Ising model on the hexagonal lattice of chains, with J₁, J₂, J₃, W and h

The infinite hexagonal lattice of chains consists of the integer points (x, y, z), with metric R² = 3x² + 3xy + 3y² + 2z². Each site has a spin σ = ±1, and H = Σ J σᵢσⱼ + Σ W σᵢσⱼσₖ − Σ h σᵢ, counting each pair once, with couplings labelled by symmetry class. W acts on every image of the equilateral triangle (0,0,0), (1,0,0), (0,1,0) (2 per site).

class | R² | example | pairs per site
1 | 2 | (0,0,0) to (0,0,1) | 1
2 | 3 | (0,0,0) to (1,0,0) | 3
3 | 5 | (0,0,0) to (1,0,1) | 6

Bound the ground-state energy per site, E₀, for (J₁, J₂, J₃, W, h) = (−6, 3, 4, 1, 3), (6, 1, 1, −1, 23) and (4, 1, −1, −2, 1).

With spatial averages M = ⟨σ⟩, C = ⟨σᵢσⱼ⟩ and T = ⟨σᵢσⱼσₖ⟩, the energy per site is E = J₁C₁ + 3J₂C₂ + 6J₃C₃ + 2WT − hM. An inequality that holds in every state of a small cluster can be averaged over all the cluster's symmetry images. That makes it a linear constraint on these moments in any configuration, periodic or not. Below, a, b, c, … are the values on a cluster's sites, in order, and brackets give the classes of their pairs. Each step adds a constraint that the last optimum violates, and minimizes E again. The steps were picked from a wider search, with the final certificate known.

For (−6, 3, 4, 1, 3), E = −3M − 6C₁ + 9C₂ + 24C₃ + 2T. Term by term, E ≥ −44 at the moments (M, C₁, C₂, C₃, T) = (1, 1, −1, −1, −1).
On the pair a (0,0,0), b (1,0,0) [in class 2], L₁ = ⟨(1−a)(1−b)⟩ = 1 − 2M + C₂ ≥ 0. It was −2 at the last optimum; now linear programming gives E ≥ −41 at (0, 1, −1, −1, −1).
On the triangle a (0,0,0), b (0,1,0), c (1,0,1) [ab in class 2; ac, bc in 3], ⟨(a+b+c)²⟩ = 3 + 2C₂ + 4C₃ ≥ 1, as the sum is odd, so L₂ = 1 + C₂ + 2C₃ ≥ 0. It was −2; now E ≥ −26 at (1, 1, 1, −1, −1).
On (0,0,0), (1,0,1) [in class 3], L₃ = ⟨(1−a)(1−b)⟩ = 1 − 2M + C₃ ≥ 0. It was −2; now E ≥ −23 at (0, 1, 1, −1, −1).
On (0,0,0), (1,0,0), (0,0,1) [ac in 1; ab in 2; bc in 3], (b+c−a)² ≥ 1 gives L₄ = 1 − C₁ − C₂ + C₃ ≥ 0. It was −2; now E ≥ −20 at (1/3, 1, −1/3, −1/3, −1).
The certificate is E + 20 = (21/2)L₂ + (3/2)L₃ + (3/2)L₄ + (9/2)(1 − C₁) + 2(1 + T), in which no term is negative. From above, a search of periodic cells suggests σ = −1 only where x − y ≡ 0 mod 3 (3-site cell). Per cell 0 of 3, 6 of 9 and 12 of 18 pairs are antiparallel, which matches the optimum, so E₀ = −20.
Relative to the ordering energy (a uniformly random configuration’s energy minus this one’s), 20, the gap went 120%, 105%, 30%, 15%, 0, and dropping one constraint reopens it to 105% (L₂) or 15% (L₄). Dropping just L₃ costs nothing. For general couplings the multipliers are (6J₂ + 12J₃ − h)/6 on L₂, h/2 on L₃, (12J₃ − 12J₂ − h)/6 on L₄, (12J₂ + h − 6J₁ − 12J₃)/6 on (1 − C₁) and 2W on (1 + T). Varying J₂ alone, the proof holds for 3/4 ≤ J₂ ≤ 15/4.

For (6, 1, 1, −1, 23), E = −23M + 6C₁ + 3C₂ + 6C₃ − 2T. With L₁ to L₄, E ≥ −22 at (1, −1, 1, 1, 1).
On (0,0,0), (0,0,1) [in class 1], L₅ = ⟨(1−a)(1−b)⟩ = 1 − 2M + C₁ ≥ 0. It was −2; now E ≥ −44/3 at (1/3, −1/3, −1/3, −1/3, 1).
On (0,0,0), (1,0,0), (0,1,0) [all pairs in class 2; abc in T], L₆ = ⟨(1−a)(1−b)(1−c)⟩ = 1 − 3M + 3C₂ − T ≥ 0. It was −2; now E ≥ −66/5 at (1/5, −3/5, 1/5, −3/5, 1).
On the rectangle a (0,0,0), b (1,0,0), c (0,0,1), d (1,0,1) [ac, bd in 1; ab, cd in 2; ad, bc in 3], ⟨(a+b+c+d−1)²⟩ = 5 − 8M + 4C₁ + 4C₂ + 4C₃ ≥ 1, so L₇ = 1 − 2M + C₁ + C₂ + C₃ ≥ 0. It was −2/5; now E ≥ −38/3 at (1/3, −1/3, 1/3, −1/3, 1).
The certificate is E + 38/3 = (14/3)L₃ + (14/3)L₅ + (5/9)L₆ + (4/3)L₇ + (13/9)(1 − T). Take σ = −1 only where 2x − 2y + 3z ≡ 0, 2 mod 6 (6-site cell). Per cell 4 of 6, 6 of 18 and 24 of 36 pairs are antiparallel, which matches the optimum, so E₀ = −38/3.
Relative to the ordering energy, 38/3, the gap went 74%, 16%, 4.2%, 0, and dropping one constraint reopens it to 18% (L₃), 74% (L₅), 6.6% (L₆) or 4.2% (L₇). As C₁ = −1/3 − (2/3)L₃ + (1/3)L₅ − (2/9)L₆ + (2/3)L₇ + (2/9)(1 − T), any configuration within ε of E₀ has −1/3 − (2/5)ε ≤ C₁ ≤ −1/3 + (1/2)ε.

For (4, 1, −1, −2, 1), E = −M + 4C₁ + 3C₂ − 6C₃ − 4T. With L₁ to L₇, E ≥ −16 at (−1, −1, −1, 1, 1).
On the sites of L₂, (a+b−c)² ≥ 1 gives L₈ = 1 + C₂ − 2C₃ ≥ 0. It was −2; now E ≥ −11 at (0, −1, 0, 1/2, 1).
On the sites of L₄, (a−b+c)² ≥ 1 gives L₉ = 1 + C₁ − C₂ − C₃ ≥ 0. It was −1/2; now E ≥ −32/3 at (−1/3, −1, −1/3, 1/3, 1).
On the sites of L₅, L₁₀ = ⟨(1+a)(1+b)⟩ = 1 + 2M + C₁ ≥ 0. It was −2/3; now E ≥ −68/7 at (−1/7, −5/7, −1/7, 3/7, 1).
On the tetrahedron a (0,0,0), b (1,0,0), c (0,1,0), d (0,0,1), add these lines, whose means follow the arrows:
  2d + a − (b + c) → M
  2ad → 2C₁
  bc − (ab + ac) → −C₂
  −2(bd + cd) → −4C₃
  −abc → −T
Over 2⁴ states the least sum is −3, so L₁₁ = 3 + M + 2C₁ − C₂ − 4C₃ − T ≥ 0. It was −8/7; now E ≥ −8 at (0, −1, 0, 0, 1).
The certificate is E + 8 = (3/2)L₆ + L₁₀ + (3/2)L₁₁ + (1 − T). Take σ = +1 only where x − y − z ≡ 0 mod 3 (3-site cell). Per cell 2 of 3, 6 of 9 and 6 of 18 pairs are antiparallel, and the moments are (−1/3, −1/3, −1/3, 1/3, 1), so E₀ = −8.
Relative to the ordering energy, 8, the gap went 100%, 38%, 33%, 21%, 0, and dropping one constraint reopens it to 27% (L₆), 25% (L₁₀) or 21% (L₁₁). The simpler choice of σ = −1 only where y + z ≡ 0 mod 2 (2-site cell) has moments (0, −1, −1/3, 1/3, 0), so the certificate's nonzero term is 1 − T = 1, and it lies 1 above the lower bound.

The searches whose results were kept took 0.7 s.